4 to 69 fermions held together by a linear potential

N identical fermions move in the three-dimensional continuum at zero total momentum, with H = Σpᵢ²/2m + Σv(rᵢⱼ) over all pairs and v(r) = r. Units are ħ = m = 1. They have two spin states. Bound the bottom E of the spectrum when these hold 2 + 2, 4 + 3, 7 + 6 or 35 + 34 particles.

Bounds are rounded outwards (lower ones down, upper ones up), with each boson energy in the summary rounded up. Gaps come from the printed numbers.

Pairs. At zero total momentum H is the sum over pairs of ap² + v with a = 2/N (Hall–Post), so an even pair is above that operator's lowest even level, and an odd pair above its lowest odd one. Even pairs outnumber odd ones by at most Σ(column − row) over the Young diagram whose columns are the spin populations.
Stars. H is also half the sum, over each choice of a central particle, of the others moving independently around it in ap² + v with a = 1/(N − 1) (Lévy-Leblond). They must fill its levels by Pauli's rule. Let Fₙ be the sum of the lowest n states; labels such as 1p count the levels within a partial wave. A spin state with n particles then contributes [(N − n)Fₙ + nFₙ₋₁]/2.
Upper bounds come from determinants of oscillator orbitals, the lowest being exp(−r²/2s), filled in the order x, y, z, xx, xy, xz, yy, …. With Q quanta, their internal kinetic energy is (Q + (3/2)(N − 1))/2s, and their potential energy is a sum of Talmi integrals Iₖ, the means of v in the densities r²ᵏ exp(−r²/2s). As v is concave in r², any tangent α + λr² lies above it, and that solvable problem bounds E from the same side (envelope theory).

N = 2 + 2. At a = 1/2 the even and odd levels are at least 1.855 and 2.667. The diagram gives 0, so at least 3 of the 6 pairs are odd, and E ≥ 3 × 1.855 + 3 × 2.667 ≥ 13.56. At a = 1/3 the lowest states are at or above 1.621 (1s) and 2.330 (1p ×3), so E ≥ 2 F₂ + 2 F₁ = 2 × 3.951 + 2 × 1.621 ≥ 11.14. The determinant has Q = 2 and ⟨H⟩ = 3.25/s + (11/4)I₀ + (5/2)I₁ + (3/4)I₂. At s = 0.679, I₀, I₁, … ≈ 1.315, 1.753, 2.104, so ⟨H⟩ ≈ 4.79 + 9.58 and E ≤ 14.37. The tangent at r = 1.67 has α ≈ 0.8350 and λ ≈ 0.2994, so E ≤ 6α + 6.5√(8λ) ≤ 15.07.

N = 4 + 3. At a = 2/7 the even and odd levels are at least 1.539 and 2.213. The diagram gives −6, so on average at least 13.5 of the 21 pairs are odd, and E ≥ 7.5 × 1.539 + 13.5 × 2.213 ≥ 41.41. At a = 1/6 the lowest states are at or above 1.286 (1s) and 1.849 (1p ×3), so E ≥ 1.5 F₄ + 4 F₃ + 1.5 F₂ = 1.5 × 6.833 + 4 × 4.984 + 1.5 × 3.135 ≥ 34.88. The determinant has Q = 5 and ⟨H⟩ = 7/s + 6I₀ + (25/2)I₁ + (5/2)I₂. At s = 0.477, I₀, I₁, … ≈ 1.1021, 1.4695, 1.7634, so ⟨H⟩ ≈ 14.68 + 29.39 and E ≤ 44.07. The tangent at r = 1.46 has α ≈ 0.7300 and λ ≈ 0.3425, so E ≤ 21α + 14√(14λ) ≤ 45.99.

N = 7 + 6. At a = 2/13 the even and odd levels are at least 1.252 and 1.801. The diagram gives −30, so at least 54 of the 78 pairs are odd, and E ≥ 24 × 1.252 + 54 × 1.801 ≥ 127.3. At a = 1/12 the lowest states are at or above 1.021 (1s), 1.468 (1p ×3), 1.785 (2s) and 1.855 (1d ×5), so E ≥ 3 F₇ + 7 F₆ + 3 F₅ = 3 × 10.920 + 7 × 9.065 + 3 × 7.210 ≥ 117.8. The determinant has Q = 16 and ⟨H⟩ = 17/s + (995/64)I₀ + (721/16)I₁ − (95/32)I₂ + (265/16)I₃ + (243/64)I₄. At s = 0.337, I₀, I₁, … ≈ 0.9264, 1.235, 1.482, 1.694, 1.882, so ⟨H⟩ ≈ 50.45 + 100.86 and E ≤ 151.4. The tangent at r = 1.35 has α ≈ 0.6750 and λ ≈ 0.3704, so E ≤ 78α + 34√(26λ) ≤ 158.2.

N = 35 + 34. At a = 2/69 the even and odd levels are at least 0.718 and 1.032. The diagram gives −1122, so at least 1734 of the 2346 pairs are odd, and E ≥ 612 × 0.718 + 1734 × 1.032 ≥ 2228. At a = 1/68 the lowest states are at or above 0.572 (1s), 0.823 (1p ×3), 1.001 (2s), 1.040 (1d ×5), 1.196 (2p ×3), 1.237 (1f ×7), 1.352 (3s), 1.379 (2d ×5) and 1.419 (1g ×9), so E ≥ 17 F₃₅ + 35 F₃₄ + 17 F₃₃ = 17 × 42.507 + 35 × 41.088 + 17 × 39.669 ≥ 2835. The determinant has Q = 206 and ⟨H⟩ ≈ 154/s + 6604 √s. At s = 0.13, ⟨H⟩ ≈ 1185 + 2381 and E ≤ 3566. The tangent at r = 1.06 has α ≈ 0.5300 and λ ≈ 0.4717, so E ≤ 2346α + 308√(138λ) ≤ 3729.

Summary. The first bound puts every pair in the even level. The gap is between the best lower bound and the upper one, relative to the trial state's kinetic energy.
N | no Pauli rule | parity | stars | upper bound | gap
2 + 2 | 11.13 | 13.56 | 11.14 | 14.37 | 17% (parity)
4 + 3 | 32.31 | 41.41 | 34.88 | 44.07 | 18% (parity)
7 + 6 | 97.6 | 127.3 | 117.8 | 151.4 | 48% (parity)
35 + 34 | 1684 | 2228 | 2835 | 3566 | 62% (stars)
Subtracting the energy of a Gaussian state of as many bosons proves that antisymmetry costs at least 13.56 − 11.17 = 2.39 for N = 4, 41.41 − 32.44 = 8.97 for N = 7, 127.3 − 98.0 = 29.3 for N = 13 and 2835 − 1690 = 1145 for N = 69.